Stability against breakup of charges (+1, −1, +2, −2) of masses (5, 3, 1.5, 1)

Four point charges move in continuous three-dimensional space, with H = Σ pᵢ²/2mᵢ + Σᵢ<ⱼ qᵢqⱼ/rᵢⱼ and ħ = 1. Particles 1 to 4 have charges +1, −1, +2, −2 and masses 5, 3, 1.5, 1. E is the bottom of the spectrum, at zero total momentum. Labels such as 12 name groups of particles. Is there a bound state, and by how much?

All bounds are rounded outwards (lower ones down, upper ones up). Percentages come from the printed numbers and, except the first trial function's, are rounded down.

By the HVZ theorem the continuum starts at the lowest breakup into two fragments. A trial energy proves binding only against lower bounds on those. A fragment with no attraction counts as 0, and a pair with attraction −g/r and ν = 1/mᵢ + 1/mⱼ has −g²/(2ν). Triples are bounded below by a verified local energy (Barta) or by their pairs. Upper bounds come from Gaussians or from their own breakups. Rounded outwards:
12: g = 1, ν = 8/15, energy −0.9375
14: g = 2, ν = 1.2, energy [−1.66667, −1.66666]
23: g = 2, ν = 1, energy −2
34: g = 4, ν = 5/3, energy −4.8
123: [−2.00350, −2.00000], not shown to be below its pair 23
124: [−1.66966, −1.66666], not shown to be below its pair 14
134: [−4.80780, −4.80000], not shown to be below its pair 34
234: [−4.80784, −4.80000], not shown to be below its pair 34

The breakups are:
fragments | their charges | energy
12 + 34 | 0, 0 | −5.7375
234 + 1 | −1, +1 | [−4.80784, −4.80000]
134 + 2 | +1, −1 | [−4.80780, −4.80000]
14 + 23 | −1, +1 | [−3.66667, −3.66666]
123 + 4 | +2, −2 | [−2.00350, −2.00000]
124 + 3 | −2, +2 | [−1.66966, −1.66666]
13 + 24 | +3, −3 | 0
The lowest is 12 + 34.

A first trial function is exp(−Σ aᵢⱼrᵢⱼ²), with a₁₂ = 0.99, a₁₄ = 0.0053, a₂₃ = 0.0076, a₃₄ = 1.6 and the rest zero. Its kinetic energy is (3/2)Σaν ≈ (3/2)(0.99 × 8/15 + 0.0053 × 1.2 + 0.0076 × 1 + 1.6 × 5/3) ≈ 4.81. Each ⟨1/r⟩ is √(8/(πΩ)), where Ω is the pair's resistance in a network of conductances aᵢⱼ: Ω₁₂ = 1.007, Ω₁₃ = 77.98, Ω₁₄ = 78.08, Ω₂₃ = 77.79, Ω₂₄ = 77.91, Ω₃₄ = 0.6238. The potential energy is −1.590 + 2 × 0.1807 − 2 × 0.1806 − 2 × 0.1809 + 2 × 0.1808 − 4 × 2.020 ≈ −9.67. The total, about −4.86, is 15% short of −5.73750.

Sums of such Gaussians, with every aᵢⱼ locally optimized as a random search adds terms, under a growing cap on their widths, give in ball arithmetic the upper bounds U. Margins are relative, and rounded down.
Gaussians | U | margin below −5.73750 | seconds
1 | −4.859 | −15.4% | 0.06
3 | −5.553 | −3.22% | 0.2
8 | −5.718 | −0.340% | 0.5
20 | −5.73508 | −0.0422% | 1.1
60 | −5.73709 | −0.00715% | 2.6
200 | −5.73732 | −0.00314% | 11
With one Gaussian, this search's gain over the function above is lost in the rounding.

The best U stays 1.8×10⁻⁴ above the fragments' upper bound, with ⟨r₂₄⟩ = 51 in the last trial state. So no binding is found, though these bounds don't exclude it. A separate splitting of H into triples gives E ≥ −6.030, so the binding energy is at most 0.293.